A particle in a polyiamond of 34 triangles

·· ·· ·· ·· ·· ·· ▲A ·· ·· ·· ··
·· ▲B ▼C ▲D ▼E ▲F ▼G ▲H ·· ·· ··
▲I ▼J ▲K ▼L ▲M ▼N ▲O ▼P ▲Q ·· ··
▼R ▲S ▼T ▲U ▼V ▲W ▼X ▲Y ▼Z ▲a ▼b
·· ·· ▲c ▼d ▲e ▼f ▲g ▼h ·· ·· ··

These equilateral triangles of side 1 are joined along their common edges. Bound the lowest eigenvalue λ₁ of the continuum −∇² with hard walls. Where is the particle?

Bounds are rounded outwards (lower ones down, upper ones up), and the tabulated levels μ are rounded down. Gaps come from the printed bounds.

The area is 17√3/2, so Faber–Krahn gives λ₁ ≥ 1.234. Along the three lattice directions, chord lengths ℓ are at most (6, 5, 4) in U and V; (5, 5, 4) in M and N; (6, 4, 4) in W and X. Each chord costs at least π²/ℓ², |∇ψ|² is 2/3 of the three squared derivatives' sum, and no triangle, listed or not, has a smaller Σ1/ℓ² than the first, so λ₁ ≥ (2π²/3)(1/36 + 1/25 + 1/16) ≥ 0.8571.

Crouzeix–Raviart functions are linear on each triangle and match only at edge midpoints. Their lowest level μ obeys μu = 16u − 4s, where s sums u over the other edges of an edge's two triangles. By Collatz–Wielandt, the largest s/u for any positive u on the 42 inner edges bounds μ from below:

edge | u | s | s/u ≤
AG | 19 | 43 + 26 = 69 | 3.632
BC | 16 | 24 + 32 = 56 | 3.500
BJ | 24 | 16 + 23 + 49 = 88 | 3.667
CD | 32 | 16 + 37 + 62 = 115 | 3.594
DE | 37 | 32 + 62 + 41 = 135 | 3.649
DL | 62 | 32 + 37 + 71 + 87 = 227 | 3.662
EF | 41 | 37 + 43 + 70 = 150 | 3.659
FG | 43 | 19 + 41 + 70 + 26 = 156 | 3.628
FN | 70 | 41 + 43 + 91 + 82 = 257 | 3.672
GH | 26 | 19 + 43 + 33 = 95 | 3.654
HP | 33 | 26 + 62 + 33 = 121 | 3.667
IJ | 23 | 24 + 11 + 49 = 84 | 3.653
IR | 11 | 23 + 14 = 37 | 3.364
JK | 49 | 24 + 23 + 71 + 62 = 180 | 3.674
KL | 71 | 62 + 49 + 62 + 87 = 260 | 3.662
KT | 62 | 49 + 71 + 39 + 66 = 225 | 3.630
LM | 87 | 62 + 71 + 91 + 95 = 319 | 3.667
MN | 91 | 70 + 87 + 95 + 82 = 334 | 3.671
MV | 95 | 87 + 91 + 83 + 88 = 349 | 3.674
NO | 82 | 70 + 91 + 62 + 78 = 301 | 3.671
OP | 62 | 33 + 82 + 78 + 33 = 226 | 3.646
OX | 78 | 82 + 62 + 80 + 62 = 286 | 3.667
PQ | 33 | 33 + 62 + 24 = 119 | 3.607
QZ | 24 | 33 + 37 + 18 = 88 | 3.667
RS | 14 | 11 + 39 = 50 | 3.572
ST | 39 | 62 + 14 + 66 = 142 | 3.642
TU | 66 | 62 + 39 + 83 + 56 = 240 | 3.637
UV | 83 | 95 + 66 + 56 + 88 = 305 | 3.675
Ud | 56 | 66 + 83 + 24 + 32 = 205 | 3.661
VW | 88 | 95 + 83 + 80 + 64 = 322 | 3.660
WX | 80 | 78 + 88 + 64 + 62 = 292 | 3.650
Wf | 64 | 88 + 80 + 35 + 32 = 235 | 3.672
XY | 62 | 78 + 80 + 37 + 32 = 227 | 3.662
YZ | 37 | 24 + 62 + 32 + 18 = 136 | 3.676
Yh | 32 | 62 + 37 + 18 = 117 | 3.657
Za | 18 | 24 + 37 + 5 = 66 | 3.667
ab | 5 | 18 | 3.600
cd | 24 | 56 + 32 = 88 | 3.667
de | 32 | 56 + 24 + 35 = 115 | 3.594
ef | 35 | 64 + 32 + 32 = 128 | 3.658
fg | 32 | 64 + 35 + 18 = 117 | 3.657
gh | 18 | 32 + 32 = 64 | 3.556

So μ ≥ 16 − 4×136/37 = 48/37, from YZ. Liu's bound 1/λ₁ ≤ 1/μ + (0.1893h)² allows for what such functions miss on triangles of side h. With h = 1 it gives λ₁ ≥ 1.239. From above, take a continuous piecewise linear ψ with these values on the lattice with h = 1/2, where dots lie on the wall:

                             ·
                           ·   ·
         ·   ·   ·   ·   ·   2   ·
       ·   4   6   8   8   8   5   ·
     ·   5  10  13  15  15  12   7   ·
   ·   4  10  15  18  19  18  13   7   ·
 ·   3   7  12  17  20  20  17  11   5   ·   ·   ·
   ·   3   6  11  16  18  17  13   7   2   0   ·
     ·   ·   ·   9  13  13  11   6   ·   ·   ·
           ·   3   6   7   7   4   ·
         ·   ·   ·   ·   ·   ·   ·

With Σψ² = 6496 and Σψψ′ = 17676 over neighbouring pairs, λ₁ ≤ 32(19488 − 17676)/(19488 + 17676) ≤ 1.561. On finer meshes, the same two methods give:

h | edges | μ | lower | upper | gap/upper | time
1/2 | 186 | 1.4356 | 1.417 | 1.552 | 8.7% | 20 ms
1/4 | 780 | 1.463 | 1.458 | 1.505 | 3.1% | 30 ms
1/8 | 3192 | 1.474 | 1.472 | 1.490 | 1.2% | 70 ms
1/16 | 12912 | 1.47814 | 1.4778 | 1.4840 | 0.42% | 0.8 s (also bounding λ₂ to λ₅)

Given λ₂ ≥ 3.19 from the last mesh, Lehmann–Goerisch with 2321 quartic functions narrows this to 1.480838 ≤ λ₁ ≤ 1.480862.

From the largest down, the probabilities in the best trial state, and in brackets those of the Crouzeix–Raviart eigenvector at h = 1 (both uncertified), are M 11.2% (10.8%), V 10.2% (10.2%), N 9.1% (8.7%), W 8.1% (7.8%), O 7.7% (7.2%), X 7.4% (7.0%), L 7.3% (7.0%), U 5.0% (6.0%), K 4.7% (4.6%), F 3.6% (3.6%), T 3.3% (3.9%), D 2.8% (2.6%) and the other 22 together 19.6% (20.6%).